The Hartree–Fock weight in 1,2,4-oxadiazole, from energy moments

1,2,4-Oxadiazole, C₂H₂N₂O, is the planar ring O–N–CH–N–CH, numbered 1 to 5 in that order. The ring atoms lie on a circle in the yz plane, with z pointing from its centre to O1 and numbers increasing from +z towards +y, and outside bonds are radial. It has O1–N2 = 1.37, N2–C3 = 1.31, C3–N4 = 1.37, N4–C5 = 1.29, C5–O1 = 1.34 and C–H = 1.09 Å. Ĥ is the Coulomb Hamiltonian of 6 π electrons (30 more are frozen) in 5 orbitals: π₁² π₂² π₃² of Hartree–Fock (RHF) in cc-pVDZ, and the 2 virtual π combinations closest to the STO-3G space. Its rounded integrals define a finite-basis problem, not the continuum one. Energies are in mEh, with totals counted from E(RHF) = −260.609 Eh. The Fock levels are π₁ −689 (51% on O1), π₂ −472 (39% on N4), π₃ −408 (44% on N2), π₄ 193 (35% on C5) and π₅ 303. Percentages are uncertified weights of orbitals on atoms and, below, of vectors in excitations i → a of the RHF determinant (only the largest are listed).

ψ is the lowest of 50 ¹A′ states (in Cs), with energy E₀. Bound w = |⟨Φ|ψ⟩|², for the RHF determinant Φ, from its Lanczos coefficients a_k (diagonal) and b_k, which encode its energy moments, and a sharp floor under the second level. Bounds are rounded outwards. Widths are taken from the printed bounds; other table entries, intermediate steps and diagnostics use unrounded values.

As exceptions, (V/D)², the share of the variance and the share of the slack come from the printed numbers.

The second ¹A′ level (44% π₂ → π₄), rounded down, is β = 274. A verified Cholesky factorization of Ĥ − β plus a rank-one term proves that only ψ lies below it (this step needs the whole matrix, and is not timed below). So w is Φ's whole weight below 274. These are the heaviest excitations in ψ, each with the norm V and mean energy D of its part of ĤΦ, and the first-order weight (V/D)² (all uncertified):
excitation | coupling V | energy D | (V/D)² | weight in ψ
π₃² → π₄² | 91 | 663 | 0.019 | 0.020
π₂ π₃ → π₄ π₅ | 96 | 891 | 0.012 | 0.017
π₁ π₃ → π₄ π₅ | 81 | 1162 | 0.0049 | 0.0087
π₂² → π₅² | 70 | 1006 | 0.0048 | 0.0054
π₃² → π₅² | 77 | 941 | 0.0067 | 0.0048

Their V² make up 73% of the variance, b₁² = 218.67². With a₁ = 0, Cantelli's inequality gives w ≥ 274²/(274² + 218.67²) ≈ 0.610. Next, a₂ = 913.36, so the Ritz values are 456.68 ∓ √(456.68² + 218.67²) = −49.65 and 963.01. As E₀ is below the first, averaging (Ĥ − 963.01)² in Φ gives w ≤ (218.67² + 963.01²)/1012.66² ≈ 0.951 (Gauss). For the other side, the pivots of the Lanczos matrix minus β start from d₁ = −274, with d₂ = 913.36 − 274 + 218.67²/274 = 813.9. Closing the chain with a* = β + b₂²/d₂ = 274 + 365.91²/813.9 = 438.5 makes β an eigenvalue, with the levels −66.8, 274 and 1144.7 (Gauss–Radau) and the lowest eigenvector (1, −0.3057, 0.2214). No spectrum with these moments has less weight below β (Chebyshev–Markov–Stieltjes), so w ≥ 1/(1 + 0.3057² + 0.2214²) ≈ 0.875.

Repeating this for 7 steps (0.3 ms to find a_k and b_k), the lowest levels also enclose E₀ (Lehmann, Ritz). The last column uses the uncertified w = 0.93210:
k | a_k | b_k | d_k | a* | E₀ ≥ | E₀ ≤ | w ≥ | w ≤ | width/(1 − w)
1 | 0 | 219 | −274 | 99 | −174.6 | 0 | 0.610 | 1 | 5.7
2 | 913 | 366 | 814 | 439 | −66.9 | −49.6 | 0.875 | 0.951 | 1.1
3 | 1453 | 667 | 1015 | 712 | −57.8 | −54.3 | 0.918 | 0.939 | 0.31
4 | 1803 | 722 | 1090 | 752 | −56.10 | −55.38 | 0.9291 | 0.9345 | 0.080
5 | 1506 | 538 | 754 | 657 | −55.80 | −55.66 | 0.9315 | 0.9329 | 0.021
6 | 1191 | 593 | 534 | 932 | −55.760 | −55.724 | 0.93193 | 0.93233 | 0.0059
7 | 1685 | 671 | 753 | 872 | −55.7489 | −55.7403 | 0.93205 | 0.93217 | 0.0018

At k = 3, 67% of the slack is in the lower bound, whose spectrum puts 0.035 at 274. The true second level has 0.00014, and the heaviest excited levels have 0.0062 at 336 (74% π₃ → π₄), 0.014 at 588 (27% π₂ π₃ → π₄²) and 0.0060 at 1032 (32% π₁ π₂ → π₄ π₅), uncertified. Lowering β to 109 or 10 would leave w ≥ 0.877 or 0.684. Knowing E₀ = −55.75 would give Eckart's w ≥ 274/329.75 ≈ 0.830, and Gordon's w ≤ 1/(1 + (55.75/218.67)²) ≈ 0.939, and then [0.922, 0.934] at k = 2, [0.9303, 0.9326] at k = 3 and [0.93172, 0.93223] at k = 4.